Elementary eigenfunctions of an electron and the charges 7 and −3 at E = −1/2

An electron in ℝ³ has H = −½Δ − 7/r_A + 3/r_B in atomic units, with A and B fixed R apart. In ξ = (r_A+r_B)/R and η = (r_B−r_A)/R, some eigenfunctions are an exponential times a polynomial. At which distances does that happen for axial angular momentum 2 and energy −1/2? Which levels are these, and what bounds follow at other R?

Bounds are rounded outwards (lower ones down, upper ones up). Slacks come from the printed bounds.

Put p = (1/2)R and ψ = (x+iy)²f(ξ)g(η), with AB along z. Then 2r_Ar_B(H + 1/2) acts on fg as X + Y, where
X = −(ξ²−1)∂² − 6ξ∂ + p²(ξ²−1) − 8pξ and Y = −(1−η²)∂² + 6η∂ + p²(1−η²) − 20pη,
the last coefficients being R times the charges' sum 4 and difference 10. A solution needs Xf = αf and Yg = −αg. With s = ξ − 1, X acts as follows on the powers of s that multiply e^(−ps):
1 → −2p − 2ps,
s → −6 + (2p − 6)s.
So it keeps polynomials of degree 1. In w = −η − 1, −Y has the same form, and keeps those of degree 7:
1 → −14p − 14pw,
w → −6 + (−10p − 6)w − 12pw²,
w² → −16w + (−6p − 14)w² − 10pw³,
w³ → −30w² + (−2p − 24)w³ − 8pw⁴,
w⁴ → −48w³ + (2p − 36)w⁴ − 6pw⁵,
w⁵ → −70w⁴ + (6p − 50)w⁵ − 4pw⁶,
w⁶ → −96w⁵ + (10p − 66)w⁶ − 2pw⁷,
w⁷ → −126w⁶ + (14p − 84)w⁷.

The leading minors of α minus the first tridiagonal matrix are
α + 2p,
α² + 6α − 4p².
The leading minors of α minus the second tridiagonal matrix begin
α + 14p,
α² + 24pα + 6α + 140p²,
α³ + 30pα² + 20α² + 284p²α + 180pα + 84α + 840p³ − 728p²,
α⁴ + 32pα³ + 44α³ + 344p²α² + 640pα² + 564α² + 1408p³α − 752p²α + 2688pα + 2016α + 1680p⁴ − 23296p³ − 17472p².
Eliminating α, the two determinants share a root, for p ≠ 0, exactly when 1024p⁸ − 190480p⁶ + 10168800p⁴ − 133947900p² + 456080625 = 0. That has 4 positive roots. The zeros of f on ξ > 1 and of g on |η| < 1 then say which level it is, by Sturm's theorem, and it is named after its united-atom limit.

p ≈ 2.325, R₀ in [4.6493, 4.6494], α ≈ 2.53: f ≈ (ξ−1.84)e^(−pξ) has one node and g ≈ (η+6.10)(η+4.46)(η+3.29)(η+2.41)(η+1.75)(η+1.29)(η−0.70)e^(pη) has one node, so this is 5fδ.
p ≈ 3.443, R₀ in [6.8851, 6.8852], α ≈ −10.51: f ≈ (ξ+0.66)e^(−pξ) has no node and g ≈ (η+4.04)(η+2.95)(η+2.18)(η+1.63)(η+1.24)(η−0.52)(η−0.84)e^(pη) has 2 nodes, so this is 5gδ.
p ≈ 8.456, R₀ in [16.912, 16.913], α ≈ 14.18: f ≈ (ξ−1.19)e^(−pξ) has one node and g ≈ (η+2.10)(η+1.68)(η+1.40)(η+1.20)(η+1.07)(η−0.74)(η−0.91)e^(pη) has 2 nodes, so this is 6gδ.
p ≈ 9.861, R₀ in [19.722, 19.723], α ≈ −22.95: f ≈ (ξ+0.86)e^(−pξ) has no node and g ≈ (η+1.77)(η+1.43)(η+1.22)(η+1.08)(η−0.64)(η−0.83)(η−0.94)e^(pη) has 3 nodes, so this is 6hδ.

By the virial theorem the product RE falls along a level as R grows. So (−1/2)R₀/R is a lower bound at every R < R₀, and an upper bound at every R > R₀. Here it is beside enclosures from long Laguerre and Legendre series with proved tails, the slack being its distance from their nearer end:
level | R | bound | enclosure | slack/(−E)
5fδ | 4.5 | E ≥ −0.5166 | [−0.4918, −0.4917] | 5.0%
5fδ | 5 | E ≤ −0.4649 | [−0.5188, −0.5187] | 10%
5gδ | 6.5 | E ≥ −0.5297 | [−0.4795, −0.4794] | 10%
5gδ | 7 | E ≤ −0.4917 | [−0.5061, −0.5060] | 2.8%
6gδ | 16 | E ≥ −0.5286 | [−0.4904, −0.4903] | 7.8%
6gδ | 18 | E ≤ −0.4697 | [−0.5105, −0.5104] | 8.0%
6hδ | 19 | E ≥ −0.5191 | [−0.4924, −0.4923] | 5.4%
6hδ | 20 | E ≤ −0.4930 | [−0.5028, −0.5027] | 1.9%